B₂⁸⁺ at a bond length of 1, lowest ³Σu⁺ state: a two-sided bound from Temple's inequality, with a James–Coolidge function

Electrons 1 and 2 move around two fixed nuclei on the z axis: A, of charge 5, at z = −0.5, and B, of charge 5, at z = 0.5. Electron 1's distances from them are a₁ and b₁, electron 2's are a₂ and b₂, u is the distance between the electrons, and ∇ acts on the coordinates of both. E is the lowest level that is unchanged by rotations about the axis and by reflections in planes through it, is odd in z, and is antisymmetric in 1 and 2. In atomic units, without the constant Coulomb energy between A and B,
  H = −∇²/2 + V, with V = −5/a₁ − 5/a₂ − 5/b₁ − 5/b₂ + 1/u.
The task is to bound E from both sides, without a basis set. Proved bounds are rounded outwards at each step, starting from unrounded values, and the window comes from the printed bounds.

Use the prolate spheroidal coordinates λ₁ = (a₁ + b₁)/1 and μ₁ = (a₁ − b₁)/1, let p₁ = λ₁² − μ₁², and likewise for electron 2, so that V = 1/u − 20λ₁/p₁ − 20λ₂/p₂. The state is a function of λ₁, μ₁, λ₂, μ₂ and u that is antisymmetric in 1 and 2, and odd when μ₁ and μ₂ both change sign. With Δ = ∇²,
  |∇λ₁|² = 4(λ₁² − 1)/p₁, |∇μ₁|² = 4(1 − μ₁²)/p₁, |∇u|² = 2, Δλ₁ = 8λ₁/p₁, Δμ₁ = −8μ₁/p₁, Δu = 4/u,
  ∇λ₁·∇u = (λ₁(p₁ − λ₂² − μ₂² + 4u²) + 2λ₂μ₁μ₂)/(2up₁),
  ∇μ₁·∇u = −(μ₁(−p₁ − λ₂² − μ₂² + 4u²) + 2λ₁λ₂μ₂)/(2up₁),
and likewise with 1 and 2 exchanged. The other products of gradients are 0.

Let E₁ be the next level among states of this form. On these states (H − E)(H − E₁) ≥ 0, as no level lies between. For a trial state with mean ⟨H⟩ < E₁ and variance σ² = ⟨H²⟩ − ⟨H⟩², that gives
  ⟨H⟩ − σ²/(E₁ − ⟨H⟩) ≤ E ≤ ⟨H⟩ (Temple's inequality).
E₁ may be replaced by a proved lower bound that is still above ⟨H⟩, but not by a variational estimate, which is too high. So first bound E₁ from below.

Leaving out the repulsion can only lower each level, and leaves sums of two orbital energies. The two orbitals have opposite angular momenta about the axis, and a larger angular momentum costs more. The lowest such state of this form is 1σg1σu, and every other is at least as high as 1σg2σu, 2σg1σu or 1πu1πg.

To bound the orbital energies from below, let T = (k² − ∇²)/2 for one electron, and let −U be its attraction to the nuclei. By the Birman–Schwinger principle, it has as many levels below −k²/2 as kT⁻¹U has eigenvalues above k. For one nucleus of charge Z, that operator's eigenvalues are Z/n, and its eigenfunctions are the Sturmians of shell n, which are hydrogen-like orbitals that all have the exponent k. Keep the shells n ≤ N on each nucleus, and raise its other eigenvalues to Z/(N + 1). The result is the constant 10/(N + 1) plus an operator of finite rank, whose eigenvalues come from the Sturmians' overlaps, such as (1 + kR) exp(−kR) for two 1s Sturmians a distance R apart. Solving for k, separately for each parity in x, y and z, gives these lower bounds:
  orbital | N = 1 | N = 2 | N = 3
  1σg | −28.22 | −22.46 | −20.09
  2σg | −12.51 | −10.24 | −9.19
  1σu | −28.05 | −22.03 | −19.40
  1πu | −12.51 | −9.24 | −8.32
  2σu | −12.51 | −8.61 | −7.07
  1πg | −12.51 | −8.05 | −6.47
Those for N = 3 were verified in interval arithmetic. They give −27.16 for 1σg2σu, −28.59 for 2σg1σu and −14.79 for 1πu1πg, which proves E₁ ≥ −28.59.

Now take ψ = P exp(−S), with P a polynomial and S = α(λ₁ + λ₂). Then
  Hψ = (WP + ∇S·∇P − ΔP/2) exp(−S), with W = V + ΔS/2 − |∇S|²/2.
If every term of P has a factor 1 + u/2 or u², the term P/u cancels from Hψ, which simplifies the integrals, though a triplet's exact cusp would need 1 + u/4. The variance is the mean square of Hψ/ψ − ⟨H⟩, the deviation of the local energy. The tables of regions show where that is large, but do not steer the search. Each round screens the unused terms in a fixed list of 48, with rough integrals and exponents. It shortlists the three that look best and, at random, up to three that look poorer, optimizes these more accurately, and keeps whichever gives the least σ². From round 4 on, it also keeps the runner-up, not counting near-ties, if that cuts σ² by a further 12% or so. For each state that is kept, P is optimized again after S is rounded. These rounds are only computed, and the last state is then treated rigorously.

Start with S = 2.9(λ₁ + λ₂) and P = (1 + u/2)(μ₁ − μ₂).
Then ⟨H⟩ ≈ −30.81 and σ² ≈ 80. Temple's correction is about 80/2.2 ≈ 36.

Round 1. Of five regions, which may overlap, these have the largest shares of the variance:
  region | probability | share of σ² | mean deviation there
  an electron within 0.1 of a nucleus | 8% | 56% | −15
  an electron over 0.5 from both nuclei | 36% | 22% | 1
  μ₁μ₂ < −0.4 | 32% | 59% | −7
With the parameters that minimize σ² for each shortlisted term:
  term | its coefficient | ⟨H⟩ | σ²
  (1 + u/2)(λ₂μ₁³ − λ₁μ₂³) | 1.1 | −31.91 | 40.3
  u³(μ₁²μ₂ − μ₁μ₂²) | −5.4 | −33.45 | 20.4
  u²(μ₁²μ₂ − μ₁μ₂²) | −7.3 | −33.56 | 16.3
  u²(μ₁³ − μ₂³) | 3.2 | −33.15 | 20.4
Keep u²(μ₁²μ₂ − μ₁μ₂²). Rounded, S = 3.4(λ₁ + λ₂) and P = (1 + u/2)(μ₁ − μ₂) − 7u²(μ₁²μ₂ − μ₁μ₂²).
Then ⟨H⟩ ≈ −33.57 and σ² ≈ 16. Temple's correction is about 16/5.0 ≈ 3.2.

Round 2. Of five regions, which may overlap, these have the largest shares of the variance:
  region | probability | share of σ² | mean deviation there
  an electron within 0.1 of a nucleus | 16% | 24% | −1.4
  an electron over 0.5 from both nuclei | 17% | 34% | −1
  μ₁μ₂ < −0.4 | 75% | 40% | 0.3
With the parameters that minimize σ² for each shortlisted term:
  term | its coefficient | ⟨H⟩ | σ²
  u²(μ₁³ − μ₂³) | 2.3 | −33.83 | 7.85
  (1 + u/2)(μ₁³μ₂² − μ₁²μ₂³) | 1.9 | −33.65 | 14.8
  u²(λ₂μ₁³ − λ₁μ₂³) | 1.6 | −33.81 | 8.92
  (1 + u/2)(λ₂μ₁ − λ₁μ₂) | no gain (meaning under about 1%)
  u²(λ₁μ₁³ − λ₂μ₂³) | 2.0 | −33.80 | 8.61
Keep u²(μ₁³ − μ₂³). Rounded, S = 3.4(λ₁ + λ₂) and P = (1 + u/2)(μ₁ − μ₂) − 5u²(μ₁²μ₂ − μ₁μ₂²) + 2u²(μ₁³ − μ₂³).
Then ⟨H⟩ ≈ −33.81 and σ² ≈ 8.1. Temple's correction is about 8.1/5.2 ≈ 1.6.

Round 3. Of five regions, which may overlap, these have the largest shares of the variance:
  region | probability | share of σ² | mean deviation there
  an electron within 0.1 of a nucleus | 16% | 20% | −0.3
  an electron over 0.5 from both nuclei | 19% | 31% | −0.5
  μ₁μ₂ < −0.4 | 71% | 51% | 0.2
With the parameters that minimize σ² for each shortlisted term:
  term | its coefficient | ⟨H⟩ | σ²
  (1 + u/2)(μ₁³μ₂² − μ₁²μ₂³) | 1.5 | −33.86 | 6.66
  (1 + u/2)(μ₁⁴μ₂³ − μ₁³μ₂⁴) | −1.3 | −33.86 | 5.86
  u³(λ₁μ₁ − λ₂μ₂) | −0.16 | −33.84 | 7.75
  (1 + u/2)(μ₁³ − μ₂³) | no gain
  (1 + u/2)(λ₁μ₁³μ₂² − λ₂μ₁²μ₂³) | 1.7 | −33.86 | 6.35
Keep (1 + u/2)(μ₁⁴μ₂³ − μ₁³μ₂⁴). Rounded, S = 3.2(λ₁ + λ₂) and P = (1 + u/2)(μ₁ − μ₂ − 1.4(μ₁⁴μ₂³ − μ₁³μ₂⁴)) − 3u²(μ₁²μ₂ − μ₁μ₂²) + 2u²(μ₁³ − μ₂³).
Then ⟨H⟩ ≈ −33.86 and σ² ≈ 5.9. Temple's correction is about 5.9/5.3 ≈ 1.1.

Round 4. Of five regions, which may overlap, these have the largest shares of the variance:
  region | probability | share of σ² | mean deviation there
  an electron within 0.1 of a nucleus | 15% | 16% | −0.3
  an electron over 0.5 from both nuclei | 22% | 34% | 0.5
  μ₁μ₂ < −0.4 | 69% | 37% | within ±0.05
With the parameters that minimize σ² for each shortlisted term:
  term | its coefficient | ⟨H⟩ | σ²
  u³(μ₁³ − μ₂³) | −1.5 | −33.88 | 5.32
  u²(λ₂μ₁ − λ₁μ₂) | no gain
  (1 + u/2)(μ₁²μ₂ − μ₁μ₂²) | −1.1 | −33.89 | 4.65
Two more, within 2% of the best, are left out of the table.
Keep (1 + u/2)(μ₁²μ₂ − μ₁μ₂²). Rounded, S = 3.1(λ₁ + λ₂) and P = (1 + u/2)(μ₁ − μ₂ − 2(μ₁⁴μ₂³ − μ₁³μ₂⁴) − (μ₁²μ₂ − μ₁μ₂²)) − 2u²(μ₁²μ₂ − μ₁μ₂²) + 2u²(μ₁³ − μ₂³).
Then ⟨H⟩ ≈ −33.89 and σ² ≈ 4.8. Temple's correction is about 4.8/5.3 ≈ 0.91.

Round 5. Of five regions, which may overlap, these have the largest shares of the variance:
  region | probability | share of σ² | mean deviation there
  an electron within 0.1 of a nucleus | 15% | 27% | −0.4
  an electron over 0.5 from both nuclei | 22% | 30% | 0.3
  μ₁μ₂ < −0.4 | 71% | 32% | within ±0.05
With the parameters that minimize σ² for each shortlisted term:
  term | its coefficient | ⟨H⟩ | σ²
  (1 + u/2)(λ₁λ₂μ₁³ − λ₁λ₂μ₂³) | 0.79 | −33.94 | 2.88
  (1 + u/2)(μ₁³ − μ₂³) | 1.3 | −33.95 | 2.36
  (1 + u/2)(λ₁μ₁³ − λ₂μ₂³) | 0.90 | −33.94 | 2.89
  (1 + u/2)(λ₁²μ₁²μ₂ − λ₂²μ₁μ₂²) | no gain
  u²(λ₁μ₁²μ₂ − λ₂μ₁μ₂²) | no gain
Keep (1 + u/2)(μ₁³ − μ₂³). Rounded, S = 2.9(λ₁ + λ₂) and P = (1 + u/2)(μ₁ − μ₂ − 3.6(μ₁⁴μ₂³ − μ₁³μ₂⁴) − 2.6(μ₁²μ₂ − μ₁μ₂²) + 1.2(μ₁³ − μ₂³)) − u²(μ₁²μ₂ − μ₁μ₂²) + 0.9u²(μ₁³ − μ₂³).
Then ⟨H⟩ ≈ −33.95 and σ² ≈ 2.4. Temple's correction is about 2.4/5.4 ≈ 0.44.

Round 6. With the parameters that minimize σ² for each shortlisted term:
  term | its coefficient | ⟨H⟩ | σ²
  (1 + u/2)(λ₁μ₁³μ₂² − λ₂μ₁²μ₂³) | 1.2 | −33.96 | 2.01
  u²(μ₁⁴μ₂ − μ₁μ₂⁴) | −2.3 | −33.96 | 1.52
  (1 + u/2)(λ₁²μ₁ − λ₂²μ₂) | 0.097 | −33.96 | 2.29
  u²(λ₁λ₂μ₁ − λ₁λ₂μ₂) | −0.097 | −33.96 | 2.29
  u²(λ₁μ₁³ − λ₂μ₂³) | no gain
  u²(μ₁ − μ₂) | −0.53 | −33.96 | 2.09
The table's best two together give σ² ≈ 1.01.
Keep u²(μ₁⁴μ₂ − μ₁μ₂⁴) and (1 + u/2)(λ₁μ₁³μ₂² − λ₂μ₁²μ₂³). Rounded, S = 2.85(λ₁ + λ₂) and P = (1 + u/2)(μ₁ − μ₂ − 2(μ₁⁴μ₂³ − μ₁³μ₂⁴) − 3(μ₁²μ₂ − μ₁μ₂²) + 1.2(μ₁³ − μ₂³) + 1.4(λ₁μ₁³μ₂² − λ₂μ₁²μ₂³)) + 2u²(μ₁²μ₂ − μ₁μ₂²) + 0.4u²(μ₁³ − μ₂³) − 2.5u²(μ₁⁴μ₂ − μ₁μ₂⁴).
Then ⟨H⟩ ≈ −33.98 and σ² ≈ 1.0. Temple's correction is about 1.0/5.4 ≈ 0.19.

Round 7. Of five regions, which may overlap, these have the largest shares of the variance:
  region | probability | share of σ² | mean deviation there
  an electron within 0.1 of a nucleus | 16% | 31% | 0.1
  an electron over 0.5 from both nuclei | 21% | 44% | within ±0.05
  μ₁μ₂ < −0.4 | 70% | 43% | within ±0.05
With the parameters that minimize σ² for each shortlisted term:
  term | its coefficient | ⟨H⟩ | σ²
  (1 + u/2)(λ₂μ₁³μ₂² − λ₁μ₁²μ₂³) | no gain
  (1 + u/2)(λ₁μ₁ − λ₂μ₂) | 0.73 | −33.985 | 0.789
  u²(λ₁μ₁ − λ₂μ₂) | 0.14 | −33.980 | 0.971
  (1 + u/2)(λ₁²λ₂μ₁ − λ₁λ₂²μ₂) | 0.17 | −33.985 | 0.731
One more, within 2% of the best, is left out of the table.
Keep (1 + u/2)(λ₁²λ₂μ₁ − λ₁λ₂²μ₂). Rounded, S = 2.9(λ₁ + λ₂) and P = (1 + u/2)(μ₁ − μ₂ − 2.2(μ₁⁴μ₂³ − μ₁³μ₂⁴) − 4(μ₁²μ₂ − μ₁μ₂²) + 1.6(μ₁³ − μ₂³) + 2(λ₁μ₁³μ₂² − λ₂μ₁²μ₂³) + 0.15(λ₁²λ₂μ₁ − λ₁λ₂²μ₂)) + 2.5u²(μ₁²μ₂ − μ₁μ₂²) + 0.2u²(μ₁³ − μ₂³) − 3.7u²(μ₁⁴μ₂ − μ₁μ₂⁴).
Then ⟨H⟩ ≈ −33.985 and σ² ≈ 0.76. Temple's correction is about 0.76/5.4 ≈ 0.14.

Round 8. With the parameters that minimize σ² for each shortlisted term:
  term | its coefficient | ⟨H⟩ | σ²
  (1 + u/2)(λ₁²μ₁²μ₂ − λ₂²μ₁μ₂²) | no gain
  u²(λ₁μ₁ − λ₂μ₂) | −0.60 | −33.990 | 0.604
Two more, within 2% of the best, are left out of the table.
Keep u²(λ₁μ₁ − λ₂μ₂). Rounded, S = 2.94(λ₁ + λ₂) and P = (1 + u/2)(μ₁ − μ₂ − 2.3(μ₁⁴μ₂³ − μ₁³μ₂⁴) − 4.3(μ₁²μ₂ − μ₁μ₂²) + 1.8(μ₁³ − μ₂³) + 1.6(λ₁μ₁³μ₂² − λ₂μ₁²μ₂³) + 0.35(λ₁²λ₂μ₁ − λ₁λ₂²μ₂)) + 1.4u²(μ₁²μ₂ − μ₁μ₂²) + 0.6u²(μ₁³ − μ₂³) − 4u²(μ₁⁴μ₂ − μ₁μ₂⁴) − 0.6u²(λ₁μ₁ − λ₂μ₂).
Then ⟨H⟩ ≈ −33.989 and σ² ≈ 0.62. Temple's correction is about 0.62/5.4 ≈ 0.11.

Round 9. Of five regions, which may overlap, these have the largest shares of the variance:
  region | probability | share of σ² | mean deviation there
  an electron within 0.1 of a nucleus | 16% | 23% | 0.2
  an electron over 0.5 from both nuclei | 22% | 42% | 0.1
  μ₁μ₂ < −0.4 | 70% | 48% | within ±0.05
With the parameters that minimize σ² for each shortlisted term:
  term | its coefficient | ⟨H⟩ | σ²
  u²(μ₁³μ₂² − μ₁²μ₂³) | −1.5 | −33.991 | 0.568
  u³(μ₁³ − μ₂³) | −1.2 | −33.992 | 0.538
  u³(μ₁ − μ₂) | −0.34 | −33.990 | 0.596
  u³(λ₂μ₁ − λ₁μ₂) | no gain
  (1 + u/2)(λ₁λ₂μ₁²μ₂ − λ₁λ₂μ₁μ₂²) | −1.2 | −33.992 | 0.475
The table's best two together give σ² ≈ 0.411.
Keep (1 + u/2)(λ₁λ₂μ₁²μ₂ − λ₁λ₂μ₁μ₂²) and u³(μ₁³ − μ₂³). Rounded, S = 3(λ₁ + λ₂) and P = (1 + u/2)(μ₁ − μ₂ − 2(μ₁⁴μ₂³ − μ₁³μ₂⁴) − 3(μ₁²μ₂ − μ₁μ₂²) + 1.5(μ₁³ − μ₂³) + 2(λ₁μ₁³μ₂² − λ₂μ₁²μ₂³) + 0.37(λ₁²λ₂μ₁ − λ₁λ₂²μ₂) − (λ₁λ₂μ₁²μ₂ − λ₁λ₂μ₁μ₂²)) + 2.4u²(μ₁²μ₂ − μ₁μ₂²) + 2.2u²(μ₁³ − μ₂³) − 4.5u²(μ₁⁴μ₂ − μ₁μ₂⁴) − 0.6u²(λ₁μ₁ − λ₂μ₂) − 1.3u³(μ₁³ − μ₂³).
Then ⟨H⟩ ≈ −33.994 and σ² ≈ 0.42. Temple's correction is about 0.42/5.4 ≈ 0.078.

Round 10. With the parameters that minimize σ² for each shortlisted term:
  term | its coefficient | ⟨H⟩ | σ²
  (1 + u/2)(λ₂³μ₁ − λ₁³μ₂) | 0.022 | −33.994 | 0.404
  u²(μ₁ − μ₂) | −0.76 | −33.994 | 0.379
  u²(λ₁²μ₁ − λ₂²μ₂) | 0.20 | −33.994 | 0.390
  (1 + u/2)(λ₂μ₁³μ₂² − λ₁μ₁²μ₂³) | 0.38 | −33.994 | 0.392
  (1 + u/2)(λ₁μ₁²μ₂ − λ₂μ₁μ₂²) | −0.24 | −33.994 | 0.407
Keep u²(μ₁ − μ₂). Rounded, S = 3(λ₁ + λ₂) and P = (1 + u/2)(μ₁ − μ₂ − 1.8(μ₁⁴μ₂³ − μ₁³μ₂⁴) − 2.7(μ₁²μ₂ − μ₁μ₂²) + 1.3(μ₁³ − μ₂³) + 2(λ₁μ₁³μ₂² − λ₂μ₁²μ₂³) + 0.28(λ₁²λ₂μ₁ − λ₁λ₂²μ₂) − 0.84(λ₁λ₂μ₁²μ₂ − λ₁λ₂μ₁μ₂²)) + 2u²(μ₁²μ₂ − μ₁μ₂²) + 2.5u²(μ₁³ − μ₂³) − 4u²(μ₁⁴μ₂ − μ₁μ₂⁴) − 0.04u²(λ₁μ₁ − λ₂μ₂) − 1.6u³(μ₁³ − μ₂³) − 0.8u²(μ₁ − μ₂).
Then ⟨H⟩ ≈ −33.993 and σ² ≈ 0.39. Temple's correction is about 0.39/5.4 ≈ 0.072.
One more round still finds a gain, but only 10 rounds were planned, so stop here.

For the last state kept, Neumann's expansion of 1/u reduces the integrals to one dimension, where they were enclosed in interval arithmetic. One term of (Hψ)² has a factor 1/u², which that expansion can't treat. It is the square of a vector's component along the line between the electrons, and where they are close it was bounded by the whole vector's square, which adds a little to the variance. The result is ⟨H⟩ ≈ −33.99276 and σ² ≤ 0.394. Temple's correction is at most 0.394/5.40 ≤ 0.0730, which proves −34.0658 ≤ E ≤ −33.9927, a window of 0.073.